Pairing of 64 active spin-½ fermions in momentum shells of a periodic cube: quasi-spin bounds

Above one frozen level, the model keeps five levels at ε = 0, 1, 2, 3, 4 (in model units), with room for 6, 12, 8, 6, 24 time-reversed pairs. Of the 64 spin-½ fermions, one in level 4 and one in level 5 stay unpaired (seniority 2), and their fixed energy 7 is left out. With p_j pairs in level j, and S₊ = Σ S_j₊ creating a pair in any state,
H = 2 p₂ + 4 p₃ + 6 p₄ + 8 p₅ − G S₊S₋, G = 0.08.
Bound the lowest energy E in this sector.

Bounds are rounded outwards (lower ones down, upper ones up), and the terms that go into them to the safe side. Gaps come from the printed numbers, unless stated otherwise.

Blocking leaves Ω = 6, 12, 8, 5, 23 places for 31 pairs. The levels are quasi-spins 3, 6, 4, 5/2, 23/2, with S_j₊S_j₋ = p_j(Ω_j − p_j + 1). The Fermi sea p = (6, 12, 8, 5, 0) gives E ≤ 86 − 0.08·(6·1 + 12·1 + 8·1 + 5·1) = 83.52. The total quasi-spin is ≤ 27, so its Casimir gives S₊S₋ ≤ 31·24 = 744 and E ≥ 86 − 0.08·744 = 26.48. The state φ that attains 744 fills each level to 31/54, and has energy (31/54)·270 − 59.52 ≤ 95.48.

Schur complement. The state φ draws 31 of 54 places without replacement, so its energy variance is (31·23/53)·[1828/54 − (270/54)²] ≤ 119.083. Orthogonal to φ the quasi-spin is ≤ 26, so S₊S₋ ≤ 30·23 and H ≥ 86 − 0.08·690 = 30.8. The lower root of (95.48 − E)(30.8 − E) = 119.083 gives E ≥ 29.00.

Pair vibrations (RPA). Close the lowest three levels, with 26 pairs and energy 56. Let b = S_j₋/√Ω_j above and S_j₊/√Ω_j below. Then b†b is at most the number of excitations and [b, b†] ≤ 1, so Bogoliubov's sum of squares for true bosons, if stable, still bounds H from below. Give the bosons the coupling 0.038, and bound the other 0.042 of G by the Casimir. The modes solve
6/z + 12/(z − 2) + 8/(z − 4) + 5/(6 − z) + 23/(8 − z) = 1/0.038.
At z = 5.258 the left side is at most 1.142 + 3.684 + 6.360 + 6.739 + 8.389 < 1/0.038, so this chemical potential is stable, and the roots below that are ≤ 0.193, 2.508 and 4.882. Their shifts from the closed levels give the zero-point energy, and the five extra pairs count at the chemical potential, so E ≥ 56 + 5·5.258 − (0.193 − 0) − (2.508 − 2) − (4.882 − 4) − 0.042·744 ≥ 49.45.

Two-level pieces. Write H as a sum of four pieces, each with one step of the spectrum and a share of G, so that E is at least the sum of their minima. With q pairs above level k, a piece is tridiagonal in q, for two quasi-spins that Perron–Frobenius makes maximal.
k | piece | quasi-spins | q | lowest ≥
1 | 2 q − 0.0008 S₊S₋ | 3, 24 | 25 to 31 | 49.514
2 | 2 q − 0.0192 S₊S₋ | 9, 18 | 13 to 31 | 18.309
3 | 2 q − 0.0296 S₊S₋ | 13, 14 | 5 to 28 | 1.927
4 | 2 q − 0.0304 S₊S₋ | 31/2, 23/2 | 0 to 23 | −4.386
Piece 1 has diagonal (49.5152, 51.5136, 53.5152, 55.52, 57.528, 59.5392, 61.5536) and off-diagonal −0.0008·(√3588, √5940, 84, √6960, √5700, √3348). Shifted by −49.514, its pivots are 0.00120, 0.0860, 3.96, 6.00, 8.01, 10.0, 12 > 0.
Summing all four, E ≥ 65.36.

Cauchy–Schwarz. Here the hole ordering S₊S₋ = S₋S₊ + 8 does better. With weights w = 0.07, 0.17, 0.16, 0.13, 0.47 of sum 1, S₋S₊ ≤ Σ S_j₋S_j₊/w_j, so H ≥ Σ f_j(p_j) − 0.64 with convex f_j:
f₁ = −(0.08/0.07)(p + 1)(6 − p), increments −4.57, −2.29, 0, 2.29, 4.57, 6.86
f₂ = 2 p − (0.08/0.17)(p + 1)(12 − p), increments −2.71, −1.76, −0.82, 0.12, …, 7.65
f₃ = 4 p − (0.08/0.16)(p + 1)(8 − p), increments 1.00, 2.00, 3.00, 4.00, 5.00, 6.00, 7.00, 8.00
f₄ = 6 p − (0.08/0.13)(p + 1)(5 − p), increments 4.15, 5.38, 6.62, 7.85, 9.08
f₅ = 8 p − (0.08/0.47)(p + 1)(23 − p), increments 4.43, 4.77, 5.11, 5.45, …, 11.91
The 31 smallest increments end at 6.62 (next: 6.71) and give p = (5, 10, 6, 3, 7), so E ≥ −6.858 + 9.647 + 17 + 13.076 + 34.212 − 0.64 ≥ 66.43.

The projected BCS state (S₁₊ + 0.73 S₂₊ + 0.48 S₃₊ + 0.27 S₄₊ + 0.16 S₅₊)³¹|blocked⟩/31! has a squared norm of about 2.39×10⁻⁹, the t³¹ coefficient of (1 + t)⁶ (1 + 0.5329 t)¹² (1 + 0.2304 t)⁸ (1 + 0.0729 t)⁵ (1 + 0.0256 t)²³. It has ⟨p⟩ ≈ 5.62, 10.7, 6.17, 2.54, 6.01 and, from unrounded values, Σ 2ε_j⟨p_j⟩ ≤ 109.3204 and ⟨S₊S₋⟩ ≥ 485.0229, so E ≤ 109.3204 − 0.08·485.0229 ≤ 70.519. Barta's least and greatest local energies Hψ/ψ for a converged ψ > 0 (4,590 components, 0.1 s) give 70.480 ≤ E ≤ 70.481, with ⟨p⟩ ≈ 5.63, 10.7, 6.20, 2.62, 5.86. That upper bound is a gain of 13.039 on the sea, of which this projected state misses 0.29%.

The column G = 0.08 gives the gap from each lower bound above to 70.481, as a share of that gain. The other two use their own gains, and retuned, unrounded bounds.
method | G = 0.02 | G = 0.08 | G = 0.32 | time
Casimir | 14880% | 337% | 37% | <1 ms
Schur | 15542% | 318% | 28% | <1 ms
bosons | 3.3% | 161% | 24% | 0.1 s
two-level pieces | 334% | 39% | 1.7% | 0.1 s
Cauchy–Schwarz | 0.76% | 31% | 16% | 0.2 s